The fifth electron miniband of a GaAs/AlGaAs superlattice with eight layers in 31 nm

At zero in-plane momentum, an electron's envelope u(z) has H = −(d/dz) p (d/dz) + V, with p = (38.1/m) meV nm² for a relative mass m. These model layers repeat without end:

layer | material | d (nm) | V (meV) | m
1 | Al0.2Ga0.8As | 3.5 | 165 | 0.084
2 | GaAs | 4 | 0 | 0.067
3 | Al0.3Ga0.7As | 2 | 250 | 0.092
4 | GaAs | 5 | 0 | 0.067
5 | Al0.2Ga0.8As | 3 | 165 | 0.084
6 | Al0.1Ga0.9As | 6 | 85 | 0.075
7 | Al0.3Ga0.7As | 2.5 | 250 | 0.092
8 | GaAs | 5 | 0 | 0.067

Enclose miniband 5 for all Bloch vectors, in meV.

All bounds are rounded outwards (lower ones down, upper ones up). Widths, gaps and percentages come from the printed bounds.

A free (Neumann) cut lets u jump, so it can only lower the levels. A hard (Dirichlet) one forces u = 0, and can only raise them. Neither leaves any dependence on the Bloch vector. Cutting all eight interfaces leaves boxes with levels V + p(jπ/d)², from j = 0 if free and j = 1 if hard. Here p ≈ 453.57, 568.7, 414.13, 568.7, 453.57, 508.0, 414.13, 568.7 and pπ²/d² ≈ 365.4, 350.8, 1022, 224.5, 497.4, 139.3, 654.0, 224.5. Rounded outwards, the free levels start 0, 0, 0, 85, 165, 165 and the hard ones 225, 225, 225, 351, 531, 643.

Cutting through the middles of layers 1, 3, 5 and 7 leaves four wells.

between layers | lowest free levels ≥ | lowest hard levels ≤
1 and 3 | 64.5, 252.4 | 123.4, 498.5
3 and 5 | 50.9, 210.4 | 96.9, 393.6
5 and 7 | 113.4, 213.1 | 150.5, 348.5, 679.6
7 and 1 | 55.2, 209.4, 443.5 | 89.4, 361.4

Sorted, these put miniband 5 in [209.4, 348.5] and miniband 6 above 210.4, which doesn't separate them.

Each level is certified by a count. A layer's solution with end values u and w gives ⟨H − E⟩ = a(u² + w²) − 2buw, where q = √(|E − V|/p), a = pq cot qd and b = pq/sin qd (hyperbolic if E < V). Adding these forms gives an exact Schur complement, a cyclic matrix in which neighbouring interfaces couple by −b (the last by +b if u is antiperiodic). So the levels below E number Σ ⌊qd/π⌋, over layers with E > V, plus that matrix's negative pivots (Wittrick–Williams).

By Floquet theory the bottom of miniband 5 is the fifth periodic level. At E = 217.8, with p and q unrounded in the later columns:

layer | E − V | q | qd | a | b
1 | 52.8 | 0.3412 | 1.194 | 61.21 | 166.42
2 | 217.8 | 0.6189 | 2.476 | −447.80 | 569.54
3 | −32.2 | 0.2788 | 0.558 | 228.10 | 196.71
4 | 217.8 | 0.6189 | 3.094 | −7448.80 | 7457.11
5 | 52.8 | 0.3412 | 1.024 | 94.29 | 181.22
6 | 132.8 | 0.5113 | 3.068 | −3510.50 | 3520.10
7 | −32.2 | 0.2788 | 0.697 | 191.65 | 152.96
8 | 217.8 | 0.6189 | 3.094 | −7448.80 | 7457.11

From the interface before layer 1, the diagonal is −7387.59, −386.59, −219.70, −7220.70, −7354.51, −3416.21, −3318.85, −7257.15 and the corner entry −7457.11. These rounded entries have pivots −7388, −383, 628, −7282, 282, −3533, 189, 1.5, of the same signs as the exact ones, so the count is 0 + 4 = 4 and the bottom is above 217.8.

The top of miniband 5 is the fifth antiperiodic level. At E = 232.3:

layer | E − V | q | qd | a | b
1 | 67.3 | 0.3852 | 1.348 | 39.55 | 179.13
2 | 232.3 | 0.6391 | 2.557 | −548.73 | 658.18
3 | −17.7 | 0.2067 | 0.413 | 218.73 | 201.28
4 | 232.3 | 0.6391 | 3.196 | 6707.51 | −6717.35
5 | 67.3 | 0.3852 | 1.156 | 77.02 | 190.94
6 | 147.3 | 0.5385 | 3.231 | 3055.55 | −3067.77
7 | −17.7 | 0.2067 | 0.517 | 180.15 | 158.50
8 | 232.3 | 0.6391 | 3.196 | 6707.51 | −6717.35

From the interface before layer 1, the diagonal is 6747.06, −509.18, −330.00, 6926.24, 6784.53, 3132.57, 3235.70, 6887.66 and the corner entry −6717.35. These rounded entries have pivots 6747, −514, 513, 6847, 195, 2945, 40.3, −0.28, of the same signs as the exact ones, so the count is 3 + 2 = 5 and the top is below 232.3.

Bisecting on the same count gives the levels for each choice of cut:

cut at | bottom ≥ | top ≤ | excess over the last row's width | time
every interface | 165 | 531 | 2436% | –
every barrier | 209.4 | 348.5 | 864% | 0.9 s
middle of layer 1 only | 214.9 | 232.7 | 23% | 0.1 s on average
middle of layer 2 only | 134 | 240 | 635% | –
middle of layer 3 only | 215.5 | 234.0 | 28% | –
middle of layer 4 only | 135 | 243 | 648% | –
middle of layer 5 only | 217.5 | 241.0 | 63% | –
middle of layer 6 only | 137.6 | 235.2 | 576% | –
middle of layer 7 only | 217.6 | 239.0 | 48% | –
middle of layer 8 only | 135.4 | 234.7 | 588% | –
no cut | 217.87 | 232.30 | – | 88 ms

The free cut in layer 1 loses about 3.0 at the bottom. Adding γu² just after it and subtracting γu² just before it changes nothing in the uncut crystal, but makes the bound 217.14 at γ = −27, 217.87 at γ = −54 and 213.76 at γ = −110 meV nm. These γ are chosen from the uncut crystal's edge state, as about half, once and twice its p(du/dz)/u ≈ −53.8 there.

With no cut, the bottom is also at most 217.88 and the top at least 232.29, so the width lies in [14.41, 14.43]. Miniband 4 ends in [134.24, 134.25], so the gap below lies in [83.62, 83.64]. Miniband 6 starts in [242.56, 242.57], so the gap above lies in [10.26, 10.28].